Partition function of an Ising spin glass on an antiprism over a 5-gon

Spins σ = ±1 on sites a to j have H = −ΣJσσ′ over 20 bonds.
J = 1: ab, ac, fh, hi
J = −1: cd, eg, gh, gi
J = 2: aj, bc, ce, ef
J = −2: ai, bd, bj, de, df, fg, hj, ij
Bound ln Z at kT = 4.

Bounds are rounded outwards (lower ones down, upper ones up), and the gaps between them come from the printed numbers.

As a trial state, keep only the tree ai, bd, bj, ce, de, ef, fg, hj, ij. Correlations multiply along it, with t₁ = tanh(1/4) = 0.2449 and t₂ = tanh(1/2) = 0.4621, so the other bonds' J⟨σσ⟩ are: ab via ij, −t₂³; ac via ijbde, −t₂⁶; aj via i, 2t₂²; bc via de, 2t₂³; cd via e, t₂²; df via e, 2t₂²; eg via f, t₂²; fh via edbj, t₂⁵; gh via fedbj, t₂⁶; gi via fedbj, t₂⁶; hi via j, t₂². Gibbs–Bogoliubov adds (7t₂² + t₂³ + t₂⁵ + t₂⁶)/T to 10 ln 2 + 9 ln cosh(1/2), so ln Z ≥ 8.418. Retuning the tree's correlations gives 8.797, with de moving most, to −0.91.

If a random tree contains each bond with probability ρ, then H is the mean of tree models with couplings J/ρ, and convexity bounds ln Z from above. With the three trees
ab, aj, cd, de, df, fg, gi, hi, ij
ac, bc, bj, ce, de, ef, fg, gh, ij
ai, aj, bc, bd, df, ef, eg, fh, hj
equally likely, ln Z ≤ 10 ln 2 + (22/3) ln cosh(3/4) + (5/3) ln cosh(3/2) ≤ 10.252. Weighting all spanning trees by Π|J| makes ρ = |J| times the effective resistance: it runs from about 0.29 on cd to 255/452 on hj. The unrounded values give 10.140.

Any n sites can hold Σρ ≤ n − 1, and within that limit the best ρ evens out |J|/ρ. The densest part is the whole graph, with Σ|J| = 32 for nine tree bonds. So ln Z ≤ 10 ln 2 + 9 ln cosh(8/9) ≤ 10.099, whatever the signs.

Splitting Z by the relative signs of some spins merges them into one, which feels the sum of their fields. Each line bounds one branch's ln Z with its own best ρ, after any constant ΣJσσ′/T among the merged spins.
a = b: field 3c − 2d − 2i; 1/4 + 9 ln 2 + 4 ln cosh(7/8) + 4 ln cosh(13/16) ≤ 9.0531
a = −b: field −c + 2d − 2i + 4j; −1/4 + 9 ln 2 + 2 ln cosh(1) + 6 ln cosh(7/8) ≤ 8.9084
a = b = e: field 5c − 4d + 2f − g − 2i; 1/4 + 8 ln 2 + 2 ln cosh(5/4) + ln cosh(1) + 4 ln cosh(13/16) ≤ 8.6969
a = b = −e: field c − 2f + g − 2i; 1/4 + 8 ln 2 + 5 ln cosh(3/4) + 2 ln cosh(1/2) ≤ 7.3268
a = −b = e: field c + 2f − g − 2i + 4j; −1/4 + 8 ln 2 + 2 ln cosh(1) + 3 ln cosh(11/12) + 2 ln cosh(1/2) ≤ 7.5185
a = −b = −e: field −3c + 4d − 2f + g − 2i + 4j; −1/4 + 8 ln 2 + 6 ln cosh(25/24) + ln cosh(1) ≤ 8.5242
a = b = e = h: field 5c − 4d + 3f − 2g − i − 2j; 1/4 + 7 ln 2 + 3 ln cosh(5/4) + ln cosh(1) + 2 ln cosh(3/4) ≤ 7.9596
a = b = e = −h: field 5c − 4d + f − 3i + 2j; 1/4 + 7 ln 2 + 2 ln cosh(5/4) + 2 ln cosh(7/8) + 2 ln cosh(3/4) ≤ 7.5743
a = b = −e = h: field c − f − i − 2j; 1/4 + 7 ln 2 + 2 ln cosh(5/8) + 4 ln cosh(1/2) ≤ 5.9501
a = b = −e = −h: field c − 3f + 2g − 3i + 2j; 1/4 + 7 ln 2 + 4 ln cosh(15/16) + 2 ln cosh(1/2) ≤ 6.8904
a = −b = e = h: field c + 3f − 2g − i + 2j; −1/4 + 7 ln 2 + 2 ln cosh(7/8) + 2 ln cosh(3/4) + 2 ln cosh(1/2) ≤ 6.0430
a = −b = e = −h: field c + f − 3i + 6j; −1/4 + 7 ln 2 + ln cosh(3/2) + ln cosh(5/4) + 4 ln cosh(1/2) ≤ 6.5737
a = −b = −e = h: field −3c + 4d − f − i + 2j; −1/4 + 7 ln 2 + 2 ln cosh(1) + ln cosh(3/4) + 3 ln cosh(2/3) ≤ 6.3504
a = −b = −e = −h: field −3c + 4d − 3f + 2g − 3i + 6j; −1/4 + 7 ln 2 + ln cosh(3/2) + ln cosh(5/4) + 3 ln cosh(7/6) + ln cosh(1) ≤ 8.2253
The table sums Z over these branches and those of further splits, giving each its own retuned tree for the lower bound. The spins are picked greedily for the upper bound, in an untimed search. Gaps are relative to ln Z − 10 ln 2, which by enumeration is 2.190.
spins merged | ln Z ≥ | ln Z ≤ | gap | time
ab | 8.918 | 9.677 | 35% | 0.1 s
abe | 8.996 | 9.574 | 26% | 0.1 s
abeh | 9.075 | 9.361 | 13% | 0.2 s
abehg | 9.092 | 9.234 | 6.5% | 0.4 s
abehgd | 9.104 | 9.161 | 2.6% | 0.4 s
abehgdi | 9.121 | 9.122 | 0.046% | 0.06 s

Of ten rings of 3 bonds, abj is frustrated; of ten rings of 4 bonds, abji and acbj are frustrated. Enumeration gives the levels −28 (×2), −24 (×2), −22 (×2), −20 (×8), … and ln Z = 9.121. Bethe's choice ρ = 1 gives 8.620, which the bounds already show to be too low. At other temperatures, without branching, ln Z is bounded as follows.
T | tree ≥ | exact | reweighted ≤
16 | 7.00 | 7.05 | 7.16
8 | 7.28 | 7.43 | 7.80
2 | 14.92 | 14.97 | 16.95
1 | 28.71 | 28.72 | 32.71